Sharing out the kinetic energy in He₂H₆⁹⁺ as an eclipsed trigonal dumbbell

Nucleus 1 (charge 2) is at (0,0,0.48); nucleus 2 (charge 2) is at (0,0,−0.48); nuclei 3–5 (charge 1) are at height z = 0.96, 0.48 from the z axis, at azimuths 0°, 120° and 240°; nuclei 6–8 (charge 1) are at height z = −0.96, 0.48 from the z axis, at azimuths 0°, 120° and 240°. They are held fixed. An electron in ℝ³, at distances r₁, …, r₈ from them, has H = −½Δ − 2/r₁ − 2/r₂ − 1/r₃ − … − 1/r₈ in atomic units. How well do fragments of fewer than 8 nuclei bound its ground energy E from below?

Bounds are rounded outwards (lower ones down, upper ones up). Gaps, and the percentages of them closed, come from the printed bounds.

The point group D₃h makes the sites within {1,2} and {3–8} equivalent. The distances are
site | to 1 | to 2 | to 3 | to 4 | to 5 | to 6 | to 7 | to 8
1 | 0 | 0.96 | 0.679 | 0.679 | 0.679 | 1.52 | 1.52 | 1.52
3 | 0.679 | 1.52 | 0 | 0.831 | 0.831 | 1.92 | 2.09 | 2.09

If H is an average of Hamiltonians with charges on fewer sites, E is at least the average of their ground energies, since H's ground state is a trial state for each of these fragments. If each fragment's weight is shared among its images under D₃h, it's enough to match the total charges 4 on {1,2} and 6 on {3–8}. Single atoms do best with charge 10 each and the weights 2/5 and 3/5, which gives E ≥ −50. For more sites, a search with linear programs picks weights, and charges in steps of 0.5. Beyond pairs it skips some sets of sites, favouring the most spread out. Pairs are certified in spheroidal coordinates, larger fragments by Birman–Schwinger.

With nearest-neighbour pairs:
−½Δ − 4/r₁ − 6/r₃ (sites 0.679 apart) ≥ −24.12, weight 1
Its images average to H, so E ≥ −24.12.

With all pairs:
−½Δ − 5/r₁ − 5/r₆ (sites 1.52 apart) ≥ −15.89, weight 4/5
−½Δ − 5/r₃ − 5/r₇ (sites 2.09 apart) ≥ −14.91, weight 1/5
The charges add up: (4/5)(5) = 4 on {1,2}; (4/5)(5) + (1/5)(10) = 6 on {3–8}. So E ≥ −(4/5)(15.89) − (1/5)(14.91) ≥ −15.70.

With triples:
−½Δ − 3/r₁ − 4/r₂ − 3.5/r₃ (sites 0.96, 0.679, 1.52 apart) ≥ −14.77, weight 1/18
−½Δ − 3.5/r₁ − 2.5/r₆ − 3/r₇ (sites 1.52, 1.52, 0.831 apart) ≥ −10.47, weight 1/3
−½Δ − 4/r₁ − 3/r₆ − 3.5/r₇ ≥ −13.07, weight 11/18
The charges add up: (1/18)(7) + (1/3)(3.5) + (11/18)(4) = 4 on {1,2}; (1/18)(3.5) + (1/3)(5.5) + (11/18)(6.5) = 6 on {3–8}. So E ≥ −(1/18)(14.77) − (1/3)(10.47) − (11/18)(13.07) ≥ −12.30.

With quadruples:
−½Δ − 2.5/r₁ − 2.5/r₂ − 2.5/r₃ − 2.5/r₇ (sites 0.96, 0.679, 1.52, 1.52, 0.679, 2.09 apart) ≥ −11.63, weight 4/9
−½Δ − 3/r₁ − 3/r₂ − 3/r₃ − 3/r₇ ≥ −14.82, weight 1/9
−½Δ − 2.5/r₁ − 2/r₃ − 2.5/r₇ − 2.5/r₈ (sites 0.679, 1.52, 1.52, 2.09, 2.09, 0.831 apart) ≥ −9.71, weight 4/9
The charges add up: (4/9)(5) + (1/9)(6) + (4/9)(2.5) = 4 on {1,2}; (4/9)(5) + (1/9)(6) + (4/9)(7) = 6 on {3–8}. So E ≥ −(4/9)(11.63) − (1/9)(14.82) − (4/9)(9.71) ≥ −11.14.

All 8 nuclei together, with 16 Sturmian shells each, give −10.4648 ≤ E ≤ −10.4565 in 3.4 s. Gaps are measured from −10.4565.
fragments | site sets tried | lower | gap/(−E) | previous gap closed | added time
atoms | 2 | −50 | 378% | – | –
nearest-neighbour pairs | 1 | −24.12 | 131% | 65% | 0.4 s
all pairs | 6 | −15.70 | 50% | 62% | 0.6 s
triples | 6 | −12.30 | 18% | 65% | 15 s
quadruples | 8 | −11.14 | 6.5% | 63% | 15 s

By weight, the chosen pairs are 1.63 apart, against 1.34 over all 28 pairs. Searching again without one pair and its equivalents takes −15.70 to −16.31 for {1,6} and −15.74 for {3,7}. The pair bound lets each fragment choose its own state, with these uncertified moments:
state | ⟨−½Δ⟩ | ⟨1/r⟩ at 1,2 | ⟨1/r⟩ at 3–8
{1,6}, charges 5, 5 | 12.1 | 2.79 | 2.79
{3,7}, charges 5, 5 | 12.4 | – | 2.73
all 8 | 3.0 | 1.82 | 1.03
On average they pay 12.2 of kinetic energy for 27.9 of attraction, where the real state pays 3.0 for 13.5.

The nuclei repel by at least 41.39, so the −24.12 from nearest-neighbour pairs, unlike the atoms' bound, puts this geometry above −2, the energy of He⁺ and 7 distant bare nuclei.